A sum of squares for six Majorana fermions with seven couplings

The γᵢ are Hermitian, with γᵢγⱼ + γⱼγᵢ = 2δᵢⱼ, and act on 8 states, of both fermion parities. A string is a Hermitian product such as iγ₁γ₂, and squares to 1. Enclose the lowest eigenvalue E₀ of
  (a) H = 2iγ₁γ₂ − 2γ₁γ₂γ₃γ₄ + γ₁γ₂γ₃γ₅ + 2γ₁γ₂γ₅γ₆ − 2γ₁γ₃γ₄γ₅ + 2γ₂γ₄γ₅γ₆ − γ₃γ₄γ₅γ₆
  (b) H = −2iγ₁γ₂ − 3γ₁γ₂γ₃γ₄ − 2γ₁γ₂γ₃γ₅ − γ₁γ₂γ₅γ₆ + γ₁γ₃γ₄γ₅ + 4γ₂γ₄γ₅γ₆ − γ₃γ₄γ₅γ₆

Bounds are rounded outwards (lower ones down, upper ones up). Unless stated otherwise, percentages come from the rounded numbers as printed.

(a) Giving each term its own lowest eigenvalue, E₀ ≥ −12. The aim is to write the energy as a constant plus squares A†A, whose means cannot be negative. Take
  A₁ = 2γ₂γ₄γ₅γ₆ − 2γ₂γ₃ − γ₁γ₂γ₃γ₆
    A₁†A₁ = 9 − 8γ₃γ₄γ₅γ₆ − 4γ₁γ₃γ₄γ₅
  A₂ = 10γ₂ − 8iγ₁ + γ₃γ₄γ₅ + 2γ₃γ₄γ₆ + 6γ₄γ₅γ₆
    A₂†A₂ = 205 + 160iγ₁γ₂ + 20γ₂γ₃γ₄γ₅ + 40γ₂γ₃γ₄γ₆ + 120γ₂γ₄γ₅γ₆
  A₃ = 4γ₁ − γ₄ − 2γ₂γ₃γ₄ + γ₂γ₃γ₅ − γ₃γ₄γ₅ + 2γ₂γ₅γ₆
    A₃†A₃ = 27 − 16γ₁γ₂γ₃γ₄ + 8γ₁γ₂γ₃γ₅ − 8γ₁γ₃γ₄γ₅ + 16γ₁γ₂γ₅γ₆ − 2γ₂γ₃γ₄γ₅ + 4γ₂γ₄γ₅γ₆ + 8γ₃γ₄γ₅γ₆ − 4γ₂γ₃γ₄γ₆
Let W = 20A₁†A₁ + A₂†A₂ + 10A₃†A₃, and compare it with the energy term by term:
operator | coefficient in W | in 80H
iγ₁γ₂ | 160 | 160
γ₁γ₂γ₃γ₄ | 10·(−16) = −160 | −160
γ₁γ₂γ₃γ₅ | 10·8 = 80 | 80
γ₁γ₂γ₅γ₆ | 10·16 = 160 | 160
γ₁γ₃γ₄γ₅ | 20·(−4) + 10·(−8) = −160 | −160
γ₂γ₄γ₅γ₆ | 120 + 10·4 = 160 | 160
γ₃γ₄γ₅γ₆ | 20·(−8) + 10·8 = −80 | −80
γ₂γ₃γ₄γ₅ | 20 + 10·(−2) = 0 | 0
γ₂γ₃γ₄γ₆ | 40 + 10·(−4) = 0 | 0
1 | 20·9 + 205 + 10·27 = 655 | 0
So 80H = W − 655. As ⟨W⟩ ≥ 0, E₀ ≥ −131/16 = −8.1875.

For an upper bound, start from the state with iγ₁γ₂ = iγ₅γ₆ = −1, iγ₃γ₄ = 1. With c = cos θ and s = sin θ, U = exp(iθG/2) has U†PU = cP + i·sPG if P anticommutes with G. Apply U in turn for
  G = iγ₂γ₅, c₁ = 12/13, s₁ = 5/13
  G = iγ₁γ₄, c₂ = 12/13, s₂ = −5/13
  G = iγ₄γ₅, c₃ = 24/25, s₃ = −7/25
Only products of the fixed strings have nonzero means in the starting state, so ⟨iγ₁γ₂⟩ = −c₁c₂ = −144/169, ⟨γ₁γ₂γ₃γ₄⟩ = c₁c₃ = 288/325, ⟨γ₁γ₂γ₃γ₅⟩ = c₁s₃ = −84/325, ⟨γ₁γ₂γ₅γ₆⟩ = −c₂c₃ = −288/325, ⟨γ₁γ₃γ₄γ₅⟩ = s₁ = 5/13, ⟨γ₂γ₄γ₅γ₆⟩ = s₂ = −5/13, ⟨γ₃γ₄γ₅γ₆⟩ = c₁c₂ = 144/169. This gives ⟨H⟩ = 2·(−144/169) − 2·(288/325) − 84/325 + 2·(−288/325) − 2·(5/13) + 2·(−5/13) − 144/169 ≤ −7.8977.

Hence −8.1875 ≤ E₀ ≤ −7.8977, a gap of 3.7% of the trial energy's depth below the spectrum's mean (at 0). Numerically (uncertified) E₀ ≈ −7.9270, so the lower bound has 90% of the slack. Of the unrounded lower bound's slack in the ground state, in shares rounded to add up, the squares in turn hold 59%, 30%, 11%.

(b) Term by term, E₀ ≥ −14. Take
  A₁ = 10 − 6iγ₁γ₂ + 10γ₂γ₄γ₅γ₆ − 2γ₃γ₆ + γ₂γ₃γ₄γ₆
    A₁†A₁ = 241 − 120iγ₁γ₂ + 200γ₂γ₄γ₅γ₆ + 20γ₂γ₃γ₄γ₆ + 40γ₂γ₃γ₄γ₅
  A₂ = γ₁γ₂γ₅γ₆ + 3γ₂γ₄γ₅γ₆ − γ₁γ₄ + γ₁γ₂γ₃γ₆ + 2γ₁γ₃γ₄γ₆ − 3γ₁γ₃γ₅γ₆
    A₂†A₂ = 25 + 2γ₂γ₄γ₅γ₆ − 4γ₂γ₃γ₄γ₅ − 6γ₁γ₂γ₅γ₆ + 6γ₁γ₃γ₄γ₅ − 12γ₁γ₂γ₃γ₅ − 18γ₁γ₂γ₃γ₄ − 2γ₂γ₃γ₄γ₆ − 6γ₃γ₄γ₅γ₆
Let W = A₁†A₁ + 10A₂†A₂:
operator | in W | in 60H
iγ₁γ₂ | −120 | −120
γ₁γ₂γ₃γ₄ | 10·(−18) = −180 | −180
γ₁γ₂γ₃γ₅ | 10·(−12) = −120 | −120
γ₁γ₂γ₅γ₆ | 10·(−6) = −60 | −60
γ₁γ₃γ₄γ₅ | 10·6 = 60 | 60
γ₂γ₄γ₅γ₆ | 200 + 10·2 = 220 | 240
γ₃γ₄γ₅γ₆ | 10·(−6) = −60 | −60
γ₂γ₃γ₄γ₆ | 20 + 10·(−2) = 0 | 0
γ₂γ₃γ₄γ₅ | 40 + 10·(−4) = 0 | 0
1 | 241 + 10·25 = 491 | 0
So 60H = W − 491 + 20γ₂γ₄γ₅γ₆. As ⟨W⟩ ≥ 0 and no string's mean exceeds 1 in size, E₀ ≥ (−491 − 20)/60 = −511/60 ≥ −8.5167.

For an upper bound, start from the uniform mixture with γ₁γ₂γ₃γ₄ = 1, γ₂γ₄γ₅γ₆ = −1. Apply U in turn for
  G = iγ₄γ₅, c₁ = 4/5, s₁ = 3/5
  G = γ₁γ₄γ₅γ₆, c₂ = 15/17, s₂ = −8/17
  G = iγ₂γ₅, c₃ = 24/25, s₃ = −7/25
Then ⟨iγ₁γ₂⟩ = −s₂c₃ = 192/425, ⟨γ₁γ₂γ₃γ₄⟩ = c₁c₃ = 96/125, ⟨γ₁γ₂γ₃γ₅⟩ = s₁ = 3/5, ⟨γ₁γ₂γ₅γ₆⟩ = ⟨γ₃γ₄γ₅γ₆⟩ = 0, ⟨γ₁γ₃γ₄γ₅⟩ = c₁s₃ = −28/125, ⟨γ₂γ₄γ₅γ₆⟩ = −c₂ = −15/17. This gives ⟨H⟩ = −2·(192/425) − 3·(96/125) − 2·(3/5) − 28/125 + 4·(−15/17) ≤ −8.1609.

Hence −8.5167 ≤ E₀ ≤ −8.1609, a gap of 4.4% of the trial energy's depth below the spectrum's mean (at 0). Numerically E₀ ≈ −8.3075, so the lower bound has 59% of the slack. The squares hold 51%, 30%, and the leftover terms 19%.